Three-spin clusters in a Heisenberg magnet on a strip of three triangles

Site i has spin sᵢ and spin vector Sᵢ (ħ = 1). Enclose the lowest eigenvalue E₀ of
  (a) H = S₁·S₂ + 2S₁·S₃ + S₂·S₃ + 2S₂·S₄ + S₃·S₄ + 2S₃·S₅ + S₄·S₅, with all spins 1/2
  (b) H = 2S₁·S₂ + 2S₁·S₃ + 3S₂·S₃ + 2S₂·S₄ + 3S₃·S₄ + 2S₃·S₅ + 2S₄·S₅, with all spins 1/2

Bounds are rounded outwards (lower ones down, upper ones up). Percentages come from the rounded numbers as printed.

(a) Giving each term its own lowest eigenvalue, E₀ ≥ −15/2. On the doublets of three spins ½, the swaps 2Sᵢ·Sⱼ + ½ act as reflections in mirrors 60° apart. So a cluster with couplings u, v, w has the levels −(u + v + w)/4 ± R/2, with R² = u² + v² + w² − uv − uw − vw, and a quartet at (u + v + w)/4. Split H into these parts:
  (3/5)S₁·S₂ + (3/5)S₁·S₃ + (3/5)S₂·S₃ has R² = 9/25 + 9/25 + 9/25 − 9/25 − 9/25 − 9/25 = 0, minimum −9/20
  (2/5)S₁·S₂ + (4/5)S₂·S₄ has R² = 4/25 + 16/25 − 8/25 = 12/25, minimum −3/10 − √3/5
  (7/5)S₁·S₃ + (7/5)S₃·S₅ has R² = 49/25 + 49/25 − 49/25 = 49/25, minimum −7/5
  (2/5)S₂·S₃ + (2/5)S₂·S₄ + (2/5)S₃·S₄ has R² = 4/25 + 4/25 + 4/25 − 4/25 − 4/25 − 4/25 = 0, minimum −3/10
  (4/5)S₂·S₄ + (2/5)S₄·S₅ has R² = 16/25 + 4/25 − 8/25 = 12/25, minimum −3/10 − √3/5
  (3/5)S₃·S₄ + (3/5)S₃·S₅ + (3/5)S₄·S₅ has R² = 0, minimum −9/20
The shared terms add up: 3/5 + 2/5 = 1 for S₁·S₂, S₂·S₃; 3/5 + 7/5 = 2 for S₁·S₃; 4/5 + 2/5 + 4/5 = 2 for S₂·S₄; 7/5 + 3/5 = 2 for S₃·S₅; 2/5 + 3/5 = 1 for S₃·S₄, S₄·S₅. So E₀ ≥ −16/5 − 2√3/5 ≥ −3.8929.

For an upper bound, take 4a − 3b − c, where a = (1,3)(2,4), b = (2,4)(3,5), c = (1,5)(2,3) are products of singlets (↑↓ − ↓↑)/√2, with the free spin up. Between two of them, Sᵢ·Sⱼ is −3/4 or 3/4 times the overlap if their bonds link i to j in an odd or even number of steps, and otherwise 0. So
  ⟨a|H|a⟩ = (3/4)(−2 − 2) = −3
  ⟨a|b⟩ = −1/2, ⟨a|H|b⟩ = (−3/8)(−2 − 2 − 2) = 9/4
  ⟨a|c⟩ = 1/4, ⟨a|H|c⟩ = (3/16)(1 − 2 − 1 − 2 + 1 + 2 + 1) = 0
  ⟨b|H|b⟩ = (3/4)(−2 − 2) = −3
  ⟨b|c⟩ = 1/4, ⟨b|H|c⟩ = (3/16)(−1 + 2 − 1 − 2 + 1 − 2 − 1) = −3/4
  ⟨c|H|c⟩ = (3/4)(−1) = −3/4
and ⟨H⟩ = [16·(−3) − 24·(9/4) + 9·(−3) + 6·(−3/4) − 3/4]/[16 − 24·(−1/2) − 8·(1/4) + 9 + 6·(1/4) + 1] = −3.58.

Hence −3.8929 ≤ E₀ ≤ −3.58, a gap of 8.7% of the trial energy's depth below the spectrum's mean (at 0). Numerically (uncertified) E₀ ≈ −3.5811, so the lower bound has over 99% of the slack.

(b) Term by term, E₀ ≥ −12. Split H into these parts:
  (9/5)S₁·S₂ + (9/5)S₁·S₃ + (9/5)S₂·S₃ has R² = 81/25 + 81/25 + 81/25 − 81/25 − 81/25 − 81/25 = 0, minimum −27/20
  (1/5)S₁·S₂ + (2/5)S₂·S₄ has R² = 1/25 + 4/25 − 2/25 = 3/25, minimum −3/20 − √3/10
  (1/5)S₁·S₃ + (1/5)S₃·S₅ has R² = 1/25 + 1/25 − 1/25 = 1/25, minimum −1/5
  (6/5)S₂·S₃ + (6/5)S₂·S₄ + (6/5)S₃·S₄ has R² = 36/25 + 36/25 + 36/25 − 36/25 − 36/25 − 36/25 = 0, minimum −9/10
  (2/5)S₂·S₄ + (1/5)S₄·S₅ has R² = 4/25 + 1/25 − 2/25 = 3/25, minimum −3/20 − √3/10
  (9/5)S₃·S₄ + (9/5)S₃·S₅ + (9/5)S₄·S₅ has R² = 0, minimum −27/20
Here 9/5 + 1/5 = 2 for S₁·S₂, S₁·S₃; 9/5 + 6/5 = 3 for S₂·S₃; 2/5 + 6/5 + 2/5 = 2 for S₂·S₄; 1/5 + 9/5 = 2 for S₃·S₅, S₄·S₅; 6/5 + 9/5 = 3 for S₃·S₄. So E₀ ≥ −41/10 − √3/5 ≥ −4.4465.

For an upper bound, take 3a − 3b + c − d, where a = (1,2)(3,4), b = (2,3)(4,5), c = (1,3)(2,4), d = (2,4)(3,5). So
  ⟨a|H|a⟩ = (3/4)(−2 − 3) = −15/4
  ⟨a|b⟩ = 1/4, ⟨a|H|b⟩ = (3/16)(−2 + 2 − 3 + 2 − 3 + 2 − 2) = −3/4
  ⟨a|c⟩ = 1/2, ⟨a|H|c⟩ = (3/8)(−2 − 2 + 3 − 2 − 3) = −9/4
  ⟨a|d⟩ = −1/4, ⟨a|H|d⟩ = (−3/16)(−2 − 2 + 3 − 2 − 3 − 2 + 2) = 9/8
  ⟨b|H|b⟩ = (3/4)(−3 − 2) = −15/4
  ⟨b|c⟩ = −1/4, ⟨b|H|c⟩ = (−3/16)(2 − 2 − 3 − 2 + 3 − 2 − 2) = 9/8
  ⟨b|d⟩ = 1/2, ⟨b|H|d⟩ = (3/8)(−3 − 2 + 3 − 2 − 2) = −9/4
  ⟨c|H|c⟩ = (3/4)(−2 − 2) = −3
  ⟨c|d⟩ = −1/2, ⟨c|H|d⟩ = (−3/8)(−2 − 2 − 2) = 9/4
  ⟨d|H|d⟩ = (3/4)(−2 − 2) = −3
and ⟨H⟩ = [9·(−15/4) − 18·(−3/4) + 6·(−9/4) − 6·(9/8) + 9·(−15/4) − 6·(9/8) + 6·(−9/4) − 3 − 2·(9/4) − 3]/[9 − 18·(1/4) + 6·(1/2) − 6·(−1/4) + 9 − 6·(−1/4) + 6·(1/2) + 1 − 2·(−1/2) + 1] = −70/17 ≤ −4.1176.

Hence −4.4465 ≤ E₀ ≤ −4.1176, a gap of 8.0% of the trial energy's depth below the spectrum's mean (at 0). Numerically E₀ ≈ −4.1180, so the lower bound has over 99% of the slack.